Five protons and five neutrons in the 0h11/2 shell with a delta force: bounds on the lowest I = 28, T = 0 level

Five protons and five neutrons occupy one j = 11/2 orbit, a finite basis of 24 states. In MeV,
H = −2 n₀ − 1.02 n₁ − 0.49 n₂ − 0.42 n₃ − 0.26 n₄ − 0.32 n₅ − 0.16 n₆ − 0.3 n₇ − 0.11 n₈ − 0.35 n₉ − 0.06 n₁₀ − 0.66 n₁₁,
where n_J counts the pairs of angular momentum J = 0, …, 11 (isospin 1 for even J, 0 for odd). The pair energies are those of an attractive contact force, scaled and rounded. Bound E, the lowest of the 14 levels with total spin I = 28 and isospin T = 0.

Bounds are rounded outwards (lower ones down, upper ones up), and the certificate's collected terms down. Gaps and percentages come from the printed numbers.

⟨H⟩ depends only on the mean n_J ≥ 0, so minimizing it under any conditions that every state obeys bounds E from below. There are 10·9/2 = 45 pairs, so E ≥ 45·(−2) = −90. Written as a sum over pairs, T² fixes Y = n₀ + n₂ + n₄ + n₆ + n₈ + n₁₀ at T(T + 1)/2 + 3·10·8/8 = 30. Likewise I² fixes X = 2 n₁ + 6 n₂ + 12 n₃ + 20 n₄ + 30 n₅ + 42 n₆ + 56 n₇ + 72 n₈ + 90 n₉ + 110 n₁₀ + 132 n₁₁ at I(I + 1) + 10·8·j(j + 1) = 812 + 2860 = 3672. These sum rules give −40.06, at n₀ = 804/55, n₁₀ = 846/55 and n₁₁ = 15.

The square of the rank-k multipole operator (k = 2, …, 11) can't be negative. Recoupled into pairs, it is G_k = 10 + 2 Σ R_k(J) n_J ≥ 0, with R_k(J) = −12(−1)^J{11/2 11/2 J; 11/2 11/2 k} (a 6j symbol). The isovector one (k ≥ 1) is G′_k = 30 + 2 (Σ_(J even) − 3 Σ_(J odd)) R_k(J) n_J ≥ 0. The SO(5) quasi-spin Casimir gives n₀ = [(10 − v)(20 − v)/4 + t(t + 1)]/12 at seniority v and reduced isospin t. State counting allows (v, t) = (8, 1) and (10, 0), with n₀ = 2/3 and 0, so n₀ ≤ 2/3.

Of these 22 inequalities the minimum violates ten. Each step imposes the violated one that raises the bound most. Only the closest runners-up are named, and bounds come from the unrounded minima.
1. Imposing n₀ ≤ 2/3 gives E ≥ −19.34, at n₀ = 2/3, n₂ ≈ 14.76, n₁₀ = 379/26 and n₁₁ = 15. In its place, G₅ (which was −27) would give −28.51, G₇ (which was −21) would give −29.53 and G₉ (which was −19) would give −30.00.
2. G₃ = 10 − (6006 n₀ + 4998 n₁ + 3198 n₂ + 1006 n₃ − 1058 n₄ − 2450 n₅ − 2730 n₆ − 1722 n₇ + 294 n₈ + 2358 n₉ + 2574 n₁₀ − 2178 n₁₁)/3003 is −8.7 there. Imposing G₃ ≥ 0 gives E ≥ −18.52, at n₀ = 2/3, n₂ ≈ 11.778, n₆ ≈ 4.555, n₁₀ ≈ 13.000 and n₁₁ = 15. In its place, G′₃ (which was −32) would give −18.57, G′₁ (which was −59) would give −18.63 and G₁₁ (which was −9.2) would give −18.84.
3. G′₁ = 30 − (286 n₀ − 834 n₁ + 262 n₂ − 714 n₃ + 206 n₄ − 498 n₅ + 118 n₆ − 186 n₇ − 2 n₈ + 222 n₉ − 154 n₁₀ + 726 n₁₁)/143 is −58.8 there. Imposing G′₁ ≥ 0 gives E ≥ −16.98, at n₀ = 2/3, n₁ ≈ 4.04, n₂ ≈ 3.76, n₆ ≈ 9.08, n₁₀ ≈ 16.49 and n₁₁ ≈ 10.96. In its place, G′₂ (which was −9.1) would give −17.33.
4. G′₂ = 30 + (10010 n₀ − 27510 n₁ + 7562 n₂ − 15990 n₃ + 2690 n₄ + 210 n₅ − 2590 n₆ + 13314 n₇ − 5110 n₈ + 12090 n₉ − 550 n₁₀ − 18150 n₁₁)/5005 is −31 there. Imposing G′₂ ≥ 0 gives E ≥ −15.28, at n₀ = 2/3, n₁ ≈ 1.84, n₂ ≈ 5.38, n₆ ≈ 6.61, n₇ ≈ 3.77, n₁₀ ≈ 17.34 and n₁₁ ≈ 9.39. In its place, G₅ (which was −11) would give −16.65.
5. G₅ = 10 − (14586 n₀ + 8466 n₁ − 102 n₂ − 5950 n₃ − 5695 n₄ − 307 n₅ + 4953 n₆ + 4269 n₇ − 2445 n₈ − 5625 n₉ + 4851 n₁₀ − 1089 n₁₁)/7293 is −10.2 there. Imposing G₅ ≥ 0 gives E ≥ −15.08, at n₀ = 2/3, n₁ ≈ 2.03, n₂ ≈ 1.88, n₄ ≈ 8.66, n₆ ≈ 0.501, n₇ ≈ 3.44, n₁₀ ≈ 18.29 and n₁₁ ≈ 9.53. In its place, G′₄ (which was −7.9) would give −15.16.
6. G′₄ = 30 + (6006 n₀ − 12978 n₁ + 1614 n₂ + 3174 n₃ − 2593 n₄ + 7035 n₅ − 525 n₆ − 4977 n₇ + 2373 n₈ − 999 n₉ − 2871 n₁₀ − 3267 n₁₁)/3003 is −18 there. Imposing G′₄ ≥ 0 gives E ≥ −14.93, at n₀ = 2/3, n₁ ≈ 1.05, n₂ ≈ 3.96, n₄ ≈ 5.90, n₅ ≈ 2.89, n₆ ≈ 0.976, n₇ ≈ 1.24, n₁₀ ≈ 18.50 and n₁₁ ≈ 9.82. In its place, G₄ (which was −4.4) would give −14.96.
7. G′₃ = 30 − (6006 n₀ − 14994 n₁ + 3198 n₂ − 3018 n₃ − 1058 n₄ + 7350 n₅ − 2730 n₆ + 5166 n₇ + 294 n₈ − 7074 n₉ + 2574 n₁₀ + 6534 n₁₁)/3003 is −13.8 there. Imposing G′₃ ≥ 0 gives E ≥ −14.65, at n₀ = 2/3, n₁ ≈ 1.35, n₂ ≈ 3.02, n₄ ≈ 5.27, n₅ ≈ 2.50, n₆ ≈ 3.24, n₇ ≈ 0.208, n₉ ≈ 1.88, n₁₀ ≈ 17.80 and n₁₁ ≈ 9.06. In its place, G₄ (which was −6.0) would give −14.84.
8. G₄ = 10 + (6006 n₀ + 4326 n₁ + 1614 n₂ − 1058 n₃ − 2593 n₄ − 2345 n₅ − 525 n₆ + 1659 n₇ + 2373 n₈ + 333 n₉ − 2871 n₁₀ + 1089 n₁₁)/3003 is −5.58 there. Imposing G₄ ≥ 0 gives E ≥ −14.62, at n₀ = 2/3, n₁ ≈ 1.43, n₂ ≈ 3.22, n₄ ≈ 4.25, n₅ ≈ 1.62, n₆ ≈ 2.93, n₇ ≈ 1.41, n₈ ≈ 2.41, n₉ ≈ 1.58, n₁₀ ≈ 16.51 and n₁₁ ≈ 8.95.
Now all 22 hold. For a certificate, subtract the conditions with rounded multipliers, collect terms, and give all 45 pairs the lowest coefficient:
H ≥ H − 1.317 (2/3 − n₀) − 0.1359 G₃ − 0.05305 G′₁ − 0.06047 G′₂ − 0.04352 G₅ − 0.02244 G′₄ − 0.0195 G′₃ − 0.007123 G₄ − 0.3799 (Y − 30) − 0.003991 (X − 3672)
≥ 18.6447 − 0.7391 n₀ − 0.7390 n₁ − 0.7391 n₂ − 0.5704 n₃ − 0.7391 n₄ − 0.7391 n₅ − 0.7391 n₆ − 0.7391 n₇ − 0.7390 n₈ − 0.7391 n₉ − 0.7390 n₁₀ − 0.7390 n₁₁
≥ 18.6447 − 45·0.7391 ≥ −14.62.
Leaving out one group at a time, the linear program falls to −17.89 without the G′_k, to −17.10 without seniority, to −16.85 without the odd-rank G_k and to −14.65 without the even-rank G_k.

Trial states in this sector bound E from above. One of greatest G₂, with n_J ≈ 0.27, 0.28, 1.45, 0.74, 2.99, 1.32, 4.57, 2.04, 7.56, 3.45, 13.16, 7.17, gives E ≤ −11.94. The best I = 28, T = 0 vector in 104 determinants (70 ms), with n_J ≈ 0.62, 0.35, 1.20, 0.59, 2.29, 1.16, 4.85, 2.19, 8.42, 3.75, 12.62, 6.95, gives E ≤ −12.41. The best vector's excess of 2.21 MeV over −14.62 comes from the certificate's terms (multiplier times value in the unrounded state), led by 0.1359·4.57 for G₃ (28%), 0.06047·7.70 for G′₂ (21%), 0.02244·13.0 for G′₄ (13%), 0.0195·10.5 for G′₃ (9%) and 0.05305·3.78 for G′₁ (9%).

For O of the form a†a†a† (T1) or a†a†a (T2), the three-body terms of O†O + OO† ≥ 0 cancel, which leaves 61 matrix conditions on the n_J, of size ≤ 12. Step 8 violates 24, above all T2 at rank 5/2 and isospin 1/2. That one implies n₀ − 3 n₁ + 14 n₂ + 23 n₃ + 8 n₄ + 6 n₅ − 2 n₆ + 4 n₇ + 58 n₈ + 28 n₉ − 45 n₁₀ + 19 n₁₁ ≥ 0, where step 8 has −304, and this cut alone gives −14.55. With all 61, a minimum (uncertified) has n_J ≈ 0.67, 0.92, 1.86, 0.35, 2.72, 1.21, 3.98, 1.81, 6.94, 3.32, 13.83, 7.39.
conditions | E ≥ | gap | time
sum rules | −40.06 | 1425% | <1 ms
linear program | −14.62 | 114% | 5 ms
+ T1 | −14.44 | 105% | 60 ms
+ T2 | −13.24 | 43% | 0.1 s
Gaps to the upper bound are shares of the 1.94 MeV spread of the pair energies. So −13.24 ≤ E ≤ −12.41 MeV, with the lower bound from the T2 row, whose own certificate isn't printed.

Nearby spins have these numbers of levels, two lower bounds and upper bound.
I | levels | linear program | + T1, T2 | E ≤
24 | 56 | −16.12 | −14.70 | −13.53
25 | 47 | −15.92 | −14.51 | −13.54
26 | 30 | −15.05 | −13.65 | −12.91
27 | 25 | −15.50 | −14.10 | −13.47
28 | 14 | −14.62 | −13.24 | −12.41
29 | 12 | −14.38 | −13.03 | −12.68
30 | 6 | −14.14 | −12.80 | −11.82
31 | 5 | −13.90 | −12.56 | −12.18
A further trial vector, of unrestricted spin, puts the lowest T = 0 level at or below −17.60. Run on all 35 possible spins, listed or not, the linear program leaves I ≤ 19 for it, the least bound among the rest being −17.50 at I = 20. Adding T1 and T2 leaves 1 ≤ I ≤ 12, the least bound among the rest being −17.54 at I = 13.